LiBe⁶⁺ at a bond length of 0.8, lowest π state: finding a lower bound with a short, complete proof

An electron moves around two fixed nuclei on the z axis: A, of charge 4, at z = −0.4, and B, of charge 3, at z = 0.4. Its distances are a from A and b from B. E is the lowest level with angular momentum 1 about the z axis. In atomic units, without the constant Coulomb energy between A and B,
  H = −∇²/2 + V, with V = −4/a − 3/b.
A large variational calculation gives a computed E, which guides the searches but is not used in the proofs. The task is to prove a lower bound without a basis set, and to find an upper bound.

The configurations are |a − b| ≤ 0.8 ≤ a + b. Let c = (a² + b² − 0.64)/(2ab), the cosine of the angle between the directions to A and B. The lowest state is unique and has no nodes beyond those that its symmetry forces, so it is χ times a function of a and b, where χ = x + iy. As ∇²χ = 0, ∇²(χf) = χΔf, where Δf = ∇²f + 2∇χ·∇f/χ. Then
  |∇a|² = 1, |∇b|² = 1, ∇a·∇b = c, Δa = 4/a, Δb = 4/b.

The local energy of φ = χ exp(−S) is
  W = Hφ/φ = V + ΔS/2 − |∇S|²/2.
For any state ψ of this form, integration by parts gives ⟨ψ|H − W|ψ⟩ = ∫|∇ψ − ψ∇φ/φ|²/2 ≥ 0, so E ≥ inf W (Barta's inequality). Here S must be finite inside the region. It may have cusps, but no kink across a surface, which would add a delta function to W. To be checked by hand, the proof must be short, so allow at most 20 terms in the numerator of W minus a constant, as one fraction in a and b. Limits are for ε → 0⁺. Proved bounds are rounded outwards, the window comes from the printed bounds, and its percentage is rounded up.

A beam search adds simple terms to S one at a time, within that limit, with constants sized from the variational calculation. At each step it keeps up to three forms of S, judged by their gap to the computed E and the length of the numerator, and in all it tries about 20. The steps below retrace the winning form, and show in hindsight that all but the last fall short of the final bound. Each new term is compared with others that are picked afterwards, from those that do clearly worse, or from the best few of those that are too long for the search.

Start with S = αa + βb, for which
  W = 2(α − 2)/a + (2β − 3)/b − α²/2 − β²/2 − αβc.
A search over simple configurations finds a few that bound inf W from above.
  At a = 0.8 + ε, b = ε (at B), εW tends to C₁ = 2β − 3, which must not be negative.
  At a = 0.5, b = 1.3 (on the axis, on the side of A), W is W₁ = −α²/2 − αβ − β²/2 + 4α + 20β/13 − 134/13.
So inf W ≤ W₁ + 16C₁/13 = −α²/2 − αβ − β²/2 + 4α + 4β − 14 = −6 − (α + β − 4)²/2. Whatever the coefficients, that is at most −6.

Some candidates for a term γf, with all the coefficients optimized (computed):
  f | terms in the numerator | best γ | inf W
  ln(1 + ab) | 20 | 0.99 | −5.41
  ln(2.8 − a + b) | 15 | 4.4 | −4.97
  ln(5 + a + b) | 15 | no gain (meaning under about 1% of what is left to gain)
  ab/(a + b) | 20 | 1.8 | −5.21
  ab/(1 + a + b) | 28 | 2.1 | −5.15
  (a − b)² | 15 | −0.25 | −4.95
The winning form has f = (a − b)², for which Δf = 20 − 8a/b − 8b/a − 4c, so that S = αa + βb + γ(a − b)².
The optimum has α ≈ 1.75, β ≈ 1.18 and γ ≈ −0.254. To leave room to round the coefficients, aim for E ≥ −4.96.

Round the coefficients to fractions one at a time, optimizing the rest again. Repeat with larger denominators, and keep the shortest proof found. With S = 7a/4 + 6b/5 − (a − b)²/4,
  ∂S/∂a = 7/4 − (a − b)/2
  ∂S/∂b = 6/5 + (a − b)/2
  ΔS = 7/a + 24/(5b) − 5 + 2a/b + 2b/a + c
Multiply W + 4.96 by D = 4000ab, which is positive, one part at a time:
  D(V + 4.96) = −12000a − 16000b + 19840ab
  DΔS/2 = −640 + 9600a + 14000b + 5000a² − 10000ab + 5000b²
  D|∇S|²/2 = 125ab(7 − 2a + 2b)² + 2(12 + 5a − 5b)(7 − 2a + 2b)(−16 + 25a² + 25b²) + 20ab(12 + 5a − 5b)²
    = −2688 − 352a + 352b + 4520a² + 8365ab + 4520b² + 550a³ − 1650a²b + 1650ab² − 550b³ − 500a⁴ + 2000a³b − 3000a²b² + 2000ab³ − 500b⁴
  N = D(W + 4.96) = 2048 − 2048a − 2352b + 480a² + 1475ab + 480b² − 550a³ + 1650a²b − 1650ab² + 550b³ + 500a⁴ − 2000a³b + 3000a²b² − 2000ab³ + 500b⁴
Put a = 4/5 − 4v/5 + w and b = 4v/5 + w, with 0 ≤ v ≤ 1 and w ≥ 0. Then
  5N = 3200 + 688v − 12260w + 6032v² + 12175w² − 21504v³ + 16384v⁴
    Its terms come closest to cancelling near v = 0.71, w = 0.51, so try simple squares, including some that are small there, and choose among them by linear programming:
    = 1000v²(2 − 3v)² + 2000(1 − 2w)² + 650v(1 − 2v²)² + 28(11 − 21w)²/3 + (1 + 140v³)(1 − v²)/2 + (1 − v)³(140 + 479v + 5082v²)/2 + 1/6 + 17v/2 + 52w + 59w² + v³/2 + v⁴/2 + 11v⁵
In the final forms, every term is a product of squares and of factors that are nonnegative in the allowed ranges, so W ≥ −4.96 everywhere, and E ≥ −4.96.

For an upper bound, try ψ = χP exp(−S), with S = α(a + b) and P a polynomial. With the parameters optimized (computed), a constant polynomial gives −4.822.
For one more term in it, 13 candidates are tried. The best, and a few of those that do clearly worse, would give:
  (a − b)²: −4.830
  b²: −4.848
  b: −4.847
Keep b².
The other 12 are tried for the next term, and are listed in the same way:
  (a − b)²: −4.852
  a²: −4.855
  a: −4.853
  b³: −4.851
Keep a².

Take S = 2(a + b) and P = 3 + 3b² + a². By the variational principle E ≤ ⟨WP² + |∇P|²/2⟩/⟨P²⟩, where ⟨X⟩ is the mean of X with weight |χ|² exp(−2S). Here
  W = V + ΔS/2 − |∇S|²/2 = 1/b − 4 − 4c
  P² = 9 + 6a² + 18b² + a⁴ + 6a²b² + 9b⁴
  |∇P|²/2 = 2a² + 18b² + 12abc
Put a = 0.4(λ + μ) and b = 0.4(λ − μ). The volume element times |χ|² is proportional to (1 − μ²)(λ² − 1)(λ² − μ²), with μ from −1 to 1 and λ from 1 to ∞. Every integrand is then a polynomial times exp(−kλ), and the integrals Aₙ of λⁿ exp(−kλ) obey Aₙ = A₀ + nAₙ₋₁/k.
With the exact means, ⟨P²⟩ ≈ 40.312 and ⟨WP² + |∇P|²/2⟩ ≈ −195.72, which proves E ≤ −4.855.

Together, −4.96 ≤ E ≤ −4.855, a window of 0.105. The continuum for this symmetry starts at 0, so the state is bound, and the window is at most 2.2% of its binding energy.